The lowest energy per electron in the attractive Hubbard model on the stacked square-octagon lattice

Spin-½ electrons move on an infinite three-dimensional lattice with sites A, B, C and D in each cell. Each cell's bonds, with the far end's cell offset in brackets, are of three types:
  α (in squares): A–B, A–D, B–C, C–D
  β (between squares): A–C(1,0,0), B–D(0,1,0)
  γ (between layers): A–A(0,0,1), B–B(0,0,1), C–C(0,0,1), D–D(0,0,1)
Each site has five bonds.

  H = −Σ_bonds t T_ij + Σ_sites U d_i,

with T_ij = Σ_σ (c†_iσ c_jσ + h.c.), n_i = n_i↑ + n_i↓ and d_i = n_i↑ n_i↓. Here t = 1 and U = −4. What is the least x = x_c for which H + xN ≥ 0 at every electron number N? Then −x_c is the infimum of the energy per electron.

Bounds are rounded outwards (lower ones down, upper ones up), and Lanczos's values of Δ up; a tiny safety margin can shift even round values. Percentages come from the printed bounds.

A lower bound on x_c. A pair of energy Δ shows that x_c ≥ −Δ/2. At wave vector k the one-electron levels solve ε⁴ + (8 cos k₃)ε³ + (6 + 12 cos 2k₃)ε² + (4 cos k₁ + 4 cos k₂ + 8 cos 3k₃)ε − 5 − 2 cos(k₁ + k₂) + 4 cos(k₁ + k₃) + 4 cos(k₁ − k₃) − 2 cos(k₁ − k₂) + 4 cos(k₂ + k₃) + 4 cos(k₂ − k₃) − 4 cos 2k₃ + 2 cos 4k₃ = 0. Apply c†_A↑ c†_A↓ + c†_B↑ c†_B↓ + c†_C↑ c†_C↓ + c†_D↑ c†_D↓, summed over the cells R with phase exp(ik·R) at k = (0, 0, 0), to the empty lattice. Lanczos's recursion from this state has the diagonal elements −4, 0, 0, 0, 0 and squared couplings 20, 27.2, 2148/85, 210380/9129. Two vectors give Δ = −2 − √(4 + 20) ≤ −6.8989, and further ones −8.1526, −8.7844 and −9.1000.
A larger basis has every configuration, up to translation, that H reaches in a few steps from a pair within one site. With 76 of them, the lowest Δ is about −8.155 at k = (0, 0, 0), −7.441 at (0, 0, π/2), −6.486 at (0, 0, π), −7.933 at (0, π, 0), −6.263 at (0, π, π), −7.560 at (π, π, 0) and −5.902 at (π, π, π). At k = (0, 0, 0) the proved bounds are:
steps | configurations | x_c is at least
1 | 24 | 3.4494
2 | 76 | 4.0773
3 | 180 | 4.4009
4 | 360 | 4.5655
5 | 636 | 4.6655
One electron at k = (0, 0, 0) has energy at most −5.0000, so x_c ≥ 5, which is better.

An upper bound. Spread the terms of one cell of H + xN over equivalent places in a cluster operator h, or in several (I, II, …). The whole is then a positive sum of symmetric copies of these, so if the empty state is lowest in each, it is an exact ground state. The table has the least x for which this was proved, with each type of term's total shared equally and with the shares optimized. In equal sharing, each of several clusters counts once for every symmetric copy that it has per cell. All sites are equivalent. Sites are named by position, so B100 is site B of cell (1,0,0).
row | sites | bonds | equal weights | optimized | excess over 5 | seconds
(a) | A000 B000; A000 A001; A000 C100 | 1α; 1γ; 1β | 6.100 | 6.100 | 22% | <0.1
(b) | A000 B000 A001; A000 A001 C100 | 1α 1γ; 1β 1γ | 6.321 | 5.795 | 16% | 0.1
(c) | A000 B000 A001 C100 | 1α 1β 1γ | 6.822 | 5.632 | 13% | <0.1
(d) | A000 B000 A001 B001 D010 | 2α 1β 2γ | 5.939 | 5.536 | 11% | 0.1
(e) | A000 B000 C000 B001 D010 | 2α 1β 1γ | 7.419 | 5.528 | 11% | 0.1
(f) | A000 B000 A001 B001 D010 D011 | 2α 2β 3γ | 5.917 | 5.466 | 9.3% | 0.3
(g) | A000 A001 B001 D001 A002 C101 | 2α 1β 2γ | 7.415 | 5.450 | 9.0% | 0.3
(h) | A000 B000 C000 A001 B001 C001 D010 | 4α 1β 3γ | 6.121 | 5.413 | 8.3% | 0.9
(i) | A000 A001 B001 C001 D001 A002 C101 | 4α 1β 2γ | 7.332 | 5.401 | 8.0% | 1

Row (a), with sites numbered from 1 as listed, has bonds α 12 in I, γ 12 in II and β 12 in III. At x = 6.1, take
  h on I = −4 T_12 − 6.4(d_1 + d_2)/2 + 9.76(n_1 + n_2)/2.
  h on II = −4 T_12 − 6.4(d_1 + d_2)/2 + 9.76(n_1 + n_2)/2.
  h on III = −2 T_12 − 3.2(d_1 + d_2)/2 + 4.88(n_1 + n_2)/2.
With 1, 2, … electrons the lowest levels are all positive: about 0.88, 0.002, 7.44, 13.12 on I; 0.88, 0.002, 7.44, 13.12 on II; 0.44, 0.0008, 3.72, 6.56 on III. So x_c ≤ 6.1.

Row (b) has bonds α 12, γ 13 in I and β 13, γ 12 in II. At x = 5.8, take
  h on I = −4 T_12 − 3.335 T_13 − 8.199 d_1 − 2.35 d_2 − 1.187 d_3 + 9.671 n_1 + 4.216 n_2 + 3.129 n_3.
  h on II = −2 T_13 − 0.665 T_12 − 2.978 d_1 + 0.527 d_2 − 1.813 d_3 + 3.514 n_1 + 0.244 n_2 + 2.426 n_3.
The levels are all positive: about 0.66, 0.01, 3.07, 5.26, 15.40, 22.30 on I; 0.006, 0.005, 0.55, 1.37, 5.41, 8.10 on II. So x_c ≤ 5.8. The table's 5.795 has a separate certificate, not shown, with less rounded coefficients.

Row (d) has bonds α 12 34, β 25, γ 13 24. At x = 5.54, take
  h = −3.109 T_12 − 0.891 T_34 − 2 T_25 − 0.889 T_13 − 3.111 T_24 − 3.127 d_1 − 8.093 d_2 − 0.705 d_3 − 3.13 d_4 − 0.945 d_5 + 4.404 n_1 + 9.859 n_2 + 1.618 n_3 + 4.408 n_4 + 1.871 n_5.
The levels are all positive: about 0.35, 0.007, 1.29, 2.15, 4.68, 6.61, 10.09, 11.83, 21.87, 28.32. So x_c ≤ 5.54. The table's 5.536 has a separate certificate.

Row (f) has bonds α 12 34, β 25 46, γ 13 24 56. At x = 5.47, take
  h = −4(T_12 + T_34)/2 − 2(T_25 + T_46)/2 − 1.204 T_13 − 3.106 T_24 + 0.31 T_56 − 4.979(d_1 + d_3)/2 − 11.156(d_2 + d_4)/2 + 0.135(d_5 + d_6)/2 + 6.955(n_1 + n_3)/2 + 14.076(n_2 + n_4)/2 + 0.849(n_5 + n_6)/2.
The levels are all positive: about 0.007, 0.006, 0.009, 0.04, 1.05, 1.93, 5.12, 7.09, 11.18, 13.73, 21.92, 27.76. So x_c ≤ 5.47. The table's 5.466 has a separate certificate.

Row (i) is best, and equal weights reach only 5.917. Result: 5 ≤ x_c ≤ 5.401. So no larger complex can lie more than 0.401 per electron below the best of the trial states. The upper bound comes from row (i), by a separate certificate that is not shown.